The shared triton in the enol of malonyl fluoride

In the enol of malonyl fluoride (SMILES O=C(F)/C=C(\O)F), let x be the part of the nuclei's displacement that changes sign when the triton moves from one O to the other, and y the accompanying part that does not, in mass-weighted units of 0.694 and 0.740 √u Å. In cm⁻¹, on the whole plane,

H = −35 ∂²/∂x² − 30.8 ∂²/∂y² + V(x) + 3650(y − x²)², V = −2516.6x² + 1540.2x⁴.

The surface was fitted to MP2/def2-TZVP energies near the valley, for |x| ≤ 1 (rms error 80 cm⁻¹); the rounded numbers define H. With other modes frozen and an approximate barrier, its splittings can be far from the molecule's. Bound the lowest levels that are even and odd in x, E₀ and E₁, and δ = E₁ − E₀. All claims are about this model, not about experiment.

Bounds, including intermediate ones, derived ones and any figure marked "at least", are rounded outwards (lower ones down, upper ones up). Percentages and values of δ come from the printed numbers.

The valley y = x² has minima of −1028.0 at x = ±0.904. At each x, the motion in y is an oscillator with ground energy √(30.8·3650) ≥ 335.290. Replacing it by that number lowers H (Brattsev and Epstein's form of the Born–Oppenheimer bound). The remaining −35 d²/dx² + V has certified levels above −636.749 and −629.610, so E₀ and E₁ are at least −301.459 and −294.320.

The same oscillator state, f(x)exp(−a(y − x²)²/2) with a = √(3650/30.8), gives Born and Huang's upper bounds. Its dependence on x adds 2·35·ax² ≤ 762.1x² to V, and the levels are at most 120.217 and 176.246. Holding the Gaussian at y = 0.64 instead turns V into 1495.04 − 7188.6x² + 5190.2x⁴, and gives 22.339 and 23.256.

For a convergent lower bound, set aside 0.2 of the spring as a fixed oscillator:

3650(y − x²)² = 730(y − 0.64)² + 2920S² − (730/0.8)(x² − 0.64)², S = y − 0.64 − (x² − 0.64)/0.8.

V plus the negative term is about −16700.24 + 5053.94x² + 627.7(x² − 5.1)². So H is two oscillators, with quanta 841.16 and 299.89, plus squares. Bazley and Fox's S² ≥ SPS, with P the projector on products of N states in x, of one parity, and L in y, and the like for the other square, leaves a finite matrix. The upper ends are Ritz values in (N + 1) × (L + 1) states. Past 8 × 6, each row is the tightest on E₀ of three sizes tried.

N × L | E₀ | E₁ | δ | time
3 × 2 | [−10892, −3] | [−9964, −26] | [−9961, 10866] | 30 ms
4 × 3 | [−9015, −75] | [−8048, −74] | [−7973, 8941] | 30 ms
6 × 4 | [−5044, −92] | [−4037, −84] | [−3945, 4960] | 30 ms
8 × 6 | [−989, −95] | [−148, −86] | [−53, 903] | 40 ms
11 × 8 | [−95.367, −95.293] | [−86.541, −86.469] | [8.75, 8.90] | 70 ms
15 × 11 | [−95.3092, −95.3073] | [−86.4853, −86.4834] | [8.8220, 8.8258] | 200 ms

This passes the adiabatic lower bound at 11 × 8. Relative to the zero-point energy 933, that bound is off by 22%, Born and Huang's by 23% and the fixed Gaussian's by 13%. For this model of the enol of malonyl fluoride with a triton, the best bounds above give 8.8220 ≤ δ ≤ 8.8258. Differences of one-sided bounds are not bounds: the valley alone gives δ ≈ 7.139 (too low), Born and Huang's state gives δ ≈ 56.029 (too high) and the fixed Gaussian gives δ ≈ 0.917 (too low). E₀ lies below the saddle's energy plus the zero-point energy in y, by at least 430.

Gaps and ratios use the printed bounds unless stated. Intermediate decimals and uncertified values are each rounded from full precision.